Ground-state bootstrap of coupled anharmonic modes

On the whole of ℝ², with ħ = 1, H = 0.5p_x² + 0.125p_y² + V and
  V = −2x² + 0.25x⁴ + y⁴ − 0.1x²y.
Bound the ground energy E₀ on both sides.

Bounds, including derived ones, are rounded outwards (lower ones down, upper ones up). Widths, growth factors and percentages come from the printed numbers.

The ground state is invariant under x → −x. The partial derivatives of V are
  V_x = x³ − 0.2xy − 4x
  V_y = 4y³ − 0.1x²
Stationarity, ⟨[H, O]⟩ = 0, gives
  O = xp_x: ⟨p_x²⟩ = ⟨x⁴⟩ − 0.2⟨x²y⟩ − 4⟨x²⟩
  O = yp_y: ⟨p_y²⟩ = 16⟨y⁴⟩ − 0.4⟨x²y⟩
  O = p_y: 4⟨y³⟩ − 0.1⟨x²⟩ = 0
So E₀ = ⟨ε⟩, with ε = 0.75x⁴ + 3y⁴ − 0.25x²y − 4x².

Every state has ⟨O†O⟩ ≥ 0, and the ground state also has ⟨O†[H, O]⟩ ≥ 0, as O cannot lower its energy. For O = ∂_x + W, with a polynomial W, these are ⟨P⟩ ≥ 0 and ⟨N⟩ ≥ 0, where
  P = xV_x + W² − W_x, N = ½V_xx − 2WV_x + 0.5W_x² + 0.125W_y², and likewise in the other variables, with their own ⟨p²⟩ from above as the first term of P.

From below:
  O = ∂_x + 0.1x: P₁ = x⁴ − 0.2x²y − 3.99x² − 0.1
  O = ∂_y + 0.2 + 1.9y − 0.2x² + 1.1y²: P₂ = 0.04x⁴ − 0.44x²y² + 17.21y⁴ − 1.16x²y + 4.18y³ − 0.08x² + 4.05y² − 1.44y − 1.86
  ε − 0.5P₁ − 0.125P₂ = 0.245x⁴ + 0.055x²y² + 0.84875y⁴ − 0.005x²y − 0.5225y³ − 1.995x² − 0.50625y² + 0.18y + 0.2825
This equals −3.9 + vᵀGv, where the positive pivots of G's Gaussian elimination show that it is a sum of squares:
  v = (y², x², y, 1), G = [0.84875, 0.0275, −0.26125, −0.32; 0.0275, 0.245, −0.0025, −0.9975; −0.26125, −0.0025, 0.13375, 0.09; −0.32, −0.9975, 0.09, 4.1825], pivots ≈ 0.85, 0.24, 0.053, 0.065
Hence E₀ ≥ −3.9.

From above:
  O = ∂_x + 0.6x: N₃ = −1.2x⁴ + 0.24x²y + 6.3x² − 0.1y − 1.82
  O = ∂_y + 4.2y: N₄ = −33.6y⁴ + 0.84x²y + 6y² + 2.205
  −ε − 0.63N₃ − 0.13N₄ − 0.05V_y = 0.006x⁴ + 1.368y⁴ − 0.0104x²y − 0.2y³ + 0.036x² − 0.78y² + 0.063y + 0.85995
This equals 0.7 + 0.11x²y² + vᵀGv:
  v = (y², x², y, 1), G = [1.368, −0.055, −0.1, −0.42; −0.055, 0.006, −0.0052, 0.018; −0.1, −0.0052, 0.06, 0.0315; −0.42, 0.018, 0.0315, 0.15995], pivots ≈ 1.4, 0.0038, 0.030, 0.030
Hence E₀ ≤ −0.7.

Give weight 1 to x and y and weight 2 to each momentum. Both conditions, for all O up to a total weight, and stationarity, for products of two such O, form a semidefinite program in the moments. Its least and greatest ⟨H⟩ bound E₀, and its duals are checked exactly. The width between the bounds is relative to the zero-point energy, E₀ − min V ≈ 1.71.

constraints | free moments | lower | upper | width | seconds
⟨V⟩ with position moments only | 8 | −4.1415 | none | — | 0.02
weight 2, without ⟨O†[H, O]⟩ ≥ 0 | 7 | −3.81 | none | — | 0.02
weight 2 (8 operators) | 10 | −3.81 | −0.84 | 1.7 | 0.05
weight 3 (16 operators) | 20 | −2.58 | −0.97 | 0.94 | 0.1
weight 4 (30 operators) | 30 | −2.443 | −2.00 | 0.26 | 0.2
weight 5 (50 operators) | 48 | −2.4329 | −2.418 | 0.0087 | 0.7
weight 6 (80 operators) | 65 | −2.43162 | −2.4270 | 0.0027 | 3
weight 7 (120 operators) | 93 | −2.4314654 | −2.4297 | 0.0010 | 11
weight 8 (175 operators) | 119 | −2.43145805 | −2.4314543 | 2.2×10⁻⁶ | 44

Trial states give E₀ ≤ −2.4299 (Hartree product) and E₀ ≤ −2.43145769 (44 oscillator states a variable). The bootstrap's upper bound passes the first at weight 8.

With constraints left out at weight 6, each bound's distance from the opposite end of the best interval, [−2.43145805, −2.43145769], grows by the factor in brackets:

restriction | lower | upper
no product of two momenta | −2.4349 (×21) | −2.26 (×38)
⟨O†O⟩ only without momenta | −2.43193 (×2.9) | −2.4269 (×1.0)
⟨O†[H, O]⟩ ≥ 0 only to weight 5, stationarity kept | −2.4329 (×8.9) | −2.419 (×2.8)
no O of weight 6 acts on x | −2.4328 (×8.3) | −2.4219 (×2.1)
no O of weight 6 acts on y | −2.43165 (×1.2) | −2.4269 (×1.0)

The same constraints bound other means. The further columns are uncertified.

mean of | certified at weight 6 | a loose optimum at weight 2, without ⟨O†[H, O]⟩ ≥ 0 | Hartree product state
y | [0.1843, 0.1855] | 0.14 | 0.18
x² | [3.619, 3.642] | 4.04 | 3.62
y² | [0.20684, 0.20713] | 0.25 | 0.21
x²y² | [0.7572, 0.7628] | 1.02 | 0.75
x⁴ | [15.84, 15.98] | 16.35 | 15.85
p_x² | [1.232, 1.269] | 0.062 | 1.23

The covariance of x² and y² is in [0.002, 0.015], so they are correlated. A Gaussian with variances 0.19 and 0.16, centred at (−1.9, 0.18), gives E₀ ≤ −2.3922, above the best upper bound by 2.3% of the zero-point energy. The harmonic approximation min V + ½Σω, with min V ≈ −4.141 and ω ≈ 0.81, 2.86, gives −2.306, which is provably too high.